The hyperfine ground state of an organic radical with 22 nuclei

A spin 1/2, S₁, has H = Σ A S₁·I (model values, MHz) with 1 × ¹³C (I = 1/2, A = 50), 6 × ¹⁹F (I = 1/2, A = 40), 6 × ²H (I = 1, A = 10), 1 × ¹H (I = 1/2, A = 8), 2 × ¹H (I = 1/2, A = 6) and 6 × ¹⁹F (I = 1/2, A = 4). Bound the lowest energy E₀.

Bounds are rounded outwards (lower ones down, upper ones up), term by term in the sums for δ. Errors come from the printed bounds.

E₀ is at least the sum of the minima of H's parts, and for spins a ≤ b a dot product lies between −a(b+1) and ab. Nucleus by nucleus, E₀ ≥ −50×(1/2)×(1/2 + 1) − 6×40×(1/2)×(1/2 + 1) − 6×10×(1/2)×(1 + 1) − 8×(1/2)×(1/2 + 1) − 2×6×(1/2)×(1/2 + 1) − 6×4×(1/2)×(1/2 + 1) = −310.5.

Call the groups' total spins S₂ to S₇. A star of bonds has no sign problem, so by Perron–Frobenius the ground state has each at its largest size, K = 1/2 for S₂, 6×1/2 = 3 for S₃, 6×1 = 6 for S₄, 1/2 for S₅, 2×1/2 = 1 for S₆ and 6×1/2 = 3 for S₇. Lieb–Mattis gives its total spin, S = |1/2 + 3 + 6 + 1/2 + 1 + 3 − 1/2| = 27/2. The collinear state gives E₀ ≤ −(1/2)×(50×1/2 + 40×3 + 10×6 + 8×1/2 + 6×1 + 4×3) = −113.5, and group by group E₀ ≥ −50×(1/2)×(1/2 + 1) − 40×(1/2)×(3 + 1) − 10×(1/2)×(6 + 1) − 8×(1/2)×(1/2 + 1) − 6×(1/2)×(1 + 1) − 4×(1/2)×(3 + 1) = −172.5.

Slice the couplings into nested layers, each with one coupling to a sum of spins S(…):
  10 S₁·S₂ ≥ −10×(1/2)×(1/2 + 1) = −7.5
  30 S₁·S(2,3) ≥ −30×(1/2)×(7/2 + 1) = −67.5
  2 S₁·S(2,3,4) ≥ −2×(1/2)×(19/2 + 1) = −10.5
  2 S₁·S(2,3,4,5) ≥ −2×(1/2)×(10 + 1) = −11
  2 S₁·S(2…6) ≥ −2×(1/2)×(11 + 1) = −12
  4 S₁·S(2…7) ≥ −4×(1/2)×(14 + 1) = −30
So E₀ ≥ −138.5.

For spin 1/2 and A > 0 the ground state has every group up and the central spin down, mixed with single flip-flops. Its energy is −ΣAK/2 − δ, where the secular equation reads δ = Σ A²K/(2ΣAK + 2δ − A). Here 2ΣAK = 454 and A²K = 50²×1/2 = 1250, 40²×3 = 4800, 10²×6 = 600, 8²×1/2 = 32, 6²×1 = 36, 4²×3 = 48. The right side falls with δ, so upper and lower bounds alternate, starting from half the largest A:
  δ ≤ 25 gives δ ≥ 1250/454 + 4800/464 + 600/494 + 32/496 + 36/498 + 48/500 ≥ 2.75 + 10.34 + 1.21 + 0.06 + 0.07 + 0.09 = 14.52
  δ ≥ 14.52 gives δ ≤ 1250/433.04 + 4800/443.04 + 600/473.04 + 32/475.04 + 36/477.04 + 48/479.04 ≤ 2.89 + 10.84 + 1.27 + 0.07 + 0.08 + 0.11 = 15.26
  δ ≤ 15.26 gives δ ≥ 1250/434.52 + 4800/444.52 + 600/474.52 + 32/476.52 + 36/478.52 + 48/480.52 ≥ 2.876 + 10.798 + 1.264 + 0.067 + 0.075 + 0.099 = 15.179
  δ ≥ 15.179 gives δ ≤ 1250/434.358 + 4800/444.358 + 600/474.358 + 32/476.358 + 36/478.358 + 48/480.358 ≤ 2.878 + 10.803 + 1.265 + 0.068 + 0.076 + 0.1 = 15.19
So E₀ ≥ −(454/4 + 15.19) = −128.69, and E₀ ≤ −128.679.

From above, couple spins of sizes a and b to c (a ⊗ b → c), step by step. In a coupled state Sᵢ acts as gᵢS(X) (projection theorem), with g = 1 at first. Joining X to Y adds the energy G times the product S(X)·S(Y), where G = Σ A gᵢgⱼ over the bonds between them:
  Align S(2,3) to 7/2: g = 1/7 for spin 1/2 and 6/7 for spin 3.
  Align S(4,5,6,7) to 21/2: g = 1/21 for spin 1/2, 2/21 for spin 1, 2/7 for spin 3 and 4/7 for spin 6.
  S₁ with S(2,3), 1/2 ⊗ 7/2 → 3: product (12 − 0.75 − 15.75)/2 = −2.25, G = 50×(1/7) + 40×(6/7) = 290/7, energy −1305/14; g scales by (0.75 − 2.25)/12 = −1/8 and 9/8.
  S(1,2,3) with S(4,5,6,7), 3 ⊗ 21/2 → 27/2: product (195.75 − 12 − 120.75)/2 = 31.5, G = 10×(−1/8)×(4/7) + 8×(−1/8)×(1/21) + 6×(−1/8)×(2/21) + 4×(−1/8)×(2/7) = −41/42, energy −30.75.
So E₀ ≤ −1305/14 − 30.75 = −3471/28, with S = 27/2.

Diagonalizing 7 states certifies −128.6867 ≤ E₀ ≤ −128.6866 MHz. Measured from the upper end, and relative to the 15.1866 that it gains below the collinear state, the errors are 1197% for nuclei, 289% for groups, 65% for layers, 0.022% for δ's lower bound on E₀ and 31% for the coupled state. At total Sᶻ = 27/2, ⟨Sᶻ⟩ ≈ −0.436 for S₁, 0.488 for S₂, 2.954 for S₃, 5.995 for S₄, 0.500 for S₅, 1.000 for S₆ and 3.000 for S₇, which add up to it apart from rounding.